The spin of five strongly repelling electrons on a seven-site cluster with 10 bonds

The seven sites have one orbital each, and the 10 bonds are 1–2–3–4–5–6, 1–7, 2–4, 2–7, 4–6 and 4–7. The Hamiltonian is H = −t Σ hᵢⱼ + U Σ nᵢ↑nᵢ↓, where hᵢⱼ = Σσ (c†ᵢσ cⱼσ + h.c.) hops along a bond. Here t = −1, so energies are in units of |t|.

This finite Hubbard model holds five electrons, and E(S) is its lowest energy with total spin S. Which spin does the ground state have at large U, and from which U on can that be proved?

Each U that suffices for the proof is rounded up, as are bounds marked ≤, and any U up to which a trial state wins is rounded down. Ratios and percentages come from the printed numbers.

The one-electron levels are −1.9330, −1.4783, −1, −0.6987, 0.4170, 1.5088 and 3.1843. The fully polarized state fills the lowest five, for an energy of −4.6930 at any U. Let T be the hopping, P project on states with no doubly occupied site, and Q = 1 − P. At U = ∞ only PTP is left.

S | multiplets in P | in Q | lowest of T | lowest of PTP
1/2 | 105 | 385 | −7.8226 | −4.5381
3/2 | 84 | 140 | −7.0430 | −4.6201
5/2 | 21 | 0 | −4.6930 | −4.6930

The sextet wins at U = ∞, and since that state feels no repulsion, its energy E* ≈ −4.6930 is an upper bound at every U. For another spin, let γ be the height of PTP above E*, and κ the depth of T below E*, so that Q(H − E*)Q ≥ U − κ. With B = QTP, the Schur complement shows that this spin lies above E* once U > κ + ‖B(PTP − E*)⁻¹B†‖, and more crudely once U > κ + ‖B‖²/γ. For S = 3/2 the crude value is about 2.3500 + 15.02/0.0729. Keeping all of QHQ gives the exact U at which the spin passes E*. Each value is rounded up and verified (0.1 s in all), and covers every larger U.

S | κ | γ | ‖B‖² | U that suffices: crude | with the resolvent | with all of QHQ
1/2 | 3.1296 | 0.1549 | 21.36 | 142 | 38.6 | 33.6
3/2 | 2.3500 | 0.0729 | 15.02 | 209 | 57.4 | 53.3

So the ground state is a sextet for every U ≥ 53.3. The crude test asks for 3.9 times that, and the resolvent for 1.08 times. Trial states show where full polarization fails. Moving the top electron to the lowest orbital with its spin reversed gains 2.3500, and costs U times the double occupancy Σ⟨nᵢ↑⟩⟨nᵢ↓⟩ = 0.552×0.091 + 0.635×0.018 + 0.375×0.085 + 0.619×0.490 + 2×0.601×0.057 + 0.618×0.201 ≈ 0.590. A Gutzwiller factor g on the doubly occupied amplitudes trades one for the other.

g | ⟨T⟩ − E* ≤ | double occupancy ≤ | beats E* for U <
1 | −2.3499 | 0.58977 | 3.98
0.7 | −2.1684 | 0.41330 | 5.24
0.5 | −1.7178 | 0.26439 | 6.49
0.3 | −0.8586 | 0.11457 | 7.49
0.2 | −0.2697 | 0.05438 | 4.95
0.1 | 0.3948 | 0.01418 | never

The best state with one reversed spin beats E* up to U = 53.2. The threshold for full polarization therefore lies between 53.2 and 53.3. The table's best Gutzwiller state gets to 14% of the latter. Uncertified values of E(S) − E*, for the spins that depend on U, are:

U | S = 1/2 | S = 3/2
2 | −1.796 | −1.394
5 | −0.884 | −0.693
10 | −0.378 | −0.323
20 | −0.108 | −0.124
50 | 0.051 | −0.005
100 | 0.104 | 0.035
200 | 0.129 | 0.054

Other electron numbers N < 7 go the same way. Near ties at U = ∞ are left undecided.

N | E* | other S | κ | γ | ‖B‖² | U with the resolvent | with all of QHQ
2 | −3.4113 (S = 1) | 0 | 0.4547 | 0.3363 | 14.00 | 6.08 | 2.21
3 | −4.4113 (S = 3/2) | 1/2 | 0.9330 | 0.1630 | 15.05 | 10.2 | 6.28
4 | −5.1100 (S = 2) | 0 | 1.7126 | 0.1475 | 20.82 | 22.5 | 18
4 | the same | 1 | 1.2343 | 0.0756 | 15.32 | 27.5 | 23.5
6 | −3.184 (S = 1, 2 or 3, within 0.01) | – | – | – | – | – | –